The magnetization curve of a spin-(½, 1) Heisenberg strip with two sites and two triangles per cell

Each cell n ∈ ℤ has spins aₙ and bₙ of lengths ½ and 1 (ħ = 1), and

H = H₀ − h Sᶻ_total, with H₀ = Σₙ [aₙ·bₙ + bₙ·aₙ₊₁ + aₙ·aₙ₊₁ + 1.5 aₙ·aₙ₊₂].

Bound M, the ground state's Sᶻ per cell, for h ≥ 0.

Bounds on energies, M and h are rounded outwards (lower ones down, upper ones up). Widths come from the printed bounds.

Let e(h) be the ground-state energy per cell. At h = 5, the translates of

K = 0.5 a₁·b₁ + 0.5 a₂·b₂ + 0.5 b₁·a₂ + 0.5 b₂·a₃ + 0.5 a₁·a₂ + 0.5 a₂·a₃ + 1.5 a₁·a₃ − 1.88 aᶻ₁ − 1.24 aᶻ₂ − 1.88 aᶻ₃ − 2.5 bᶻ₁ − 2.5 bᶻ₂

add up to H. The lowest sectors of K begin at −3.698 for total Sᶻ = ½ (18 states), −6.175 for 3/2 (12), −6.297 for 5/2 (5) and −5.875 for 7/2 (1). So e(5) ≥ −6.297.

Below, L ≤ e comes in the same way from clusters of up to nine spins, with optimized weights. These are separate certificates, which are not printed, and L(5) = −6.181 improves on the bound from K. A matrix-product state with ⟨H₀⟩ ≤ ε and magnetization m (both rounded safely) gives e ≤ U = ε − hm, rounded up. Reversing all spins shows that M ≥ 0 for h > 0. A ground state at h is a trial state at h′, so (h′ − h)M ≤ U(h) − L(h′), and the best h′ on each side gives the last column. A cluster certificate proves M = 1.5 for h > 6.246.

h | ε | m | U | L | proved M
0 | −1.4657 | 0 | −1.4657 | −1.59 | within ±0.61
0.5 | −1.381 | 0.5413 | −1.6516 | −1.768 | 0.12 to 0.88
1 | −1.2314 | 0.755 | −1.9864 | −2.12 | 0.43 to 0.97
1.5 | −1.1012 | 0.8608 | −2.3924 | −2.524 | 0.62 to 1.03
2 | −0.9772 | 0.9322 | −2.8416 | −2.959 | 0.72 to 1.08
2.5 | −0.8546 | 0.9868 | −3.3216 | −3.427 | 0.80 to 1.14
3 | −0.726 | 1.0336 | −3.8268 | −3.929 | 0.86 to 1.18
3.5 | −0.5784 | 1.079 | −4.3549 | −4.461 | 0.93 to 1.22
4 | −0.4052 | 1.1252 | −4.906 | −5.023 | 0.98 to 1.25
4.5 | −0.2312 | 1.1666 | −5.4809 | −5.601 | 1.03 to 1.30
5 | 0.0784 | 1.2321 | −6.0821 | −6.181 | 1.08 to 1.35
5.5 | 0.4518 | 1.3031 | −6.7152 | −6.775 | 1.12 to 1.41
6 | 1.0276 | 1.4029 | −7.3898 | −7.425 | 1.22 to 1.48
6.5 | 1.625 | 1.5 | −8.125 | −8.125 | 1.5

The trial magnetization rises at every step of this grid until it saturates.

At h = 3, the rows 1.5 and 5 give (−2.524 + 3.8268)/1.5 ≤ M ≤ (−3.8268 + 6.181)/2. That interval depends on the cluster (a run of sites in the order a₁, b₁, a₂, …) as follows. The row a₁…a₃ beats the −6.297 of K on the same cluster, because K has simple weights in place of the optimal ones.

best of up to three clusters of each length, by the sum of both L | L(1.5) | L(5) | M(3) | width, as a part of saturation | time
a₁…a₃ | −2.801 | −6.295 | 0.68 to 1.24 | 37% | 0.09 s
a₁…b₃ | −2.776 | −6.293 | 0.70 to 1.24 | 36% | 0.2 s
a₁…a₄ | −2.757 | −6.234 | 0.71 to 1.21 | 33% | 0.2 s
a₁…b₄ | −2.736 | −6.234 | 0.72 to 1.21 | 33% | 0.5 s
first table (up to 9 spins) | −2.524 | −6.181 | 0.86 to 1.18 | 21% | 1 s

The rounded table can't prove an exactly flat plateau, but it limits how wide one can be. A state of magnetization M has ⟨H₀⟩ ≥ L + hM for every row of the first table. To be a ground state it must lie at or below every trial energy, which is possible only between the fields listed here for chosen values of M.

M | ⟨H₀⟩ ≥ | lowest h | highest h
0 | −1.59 | 0 | (−1.381 + 1.59)/0.5413 ≤ 0.39
1/2 | −1.518 | 0 | (−1.2314 + 1.518)/(0.755 − 0.5) ≤ 1.13
1 | −0.927 | (−0.927 + 1.1012)/(1 − 0.8608) ≥ 1.25 | (−0.4052 + 0.927)/(1.1252 − 1) ≤ 4.17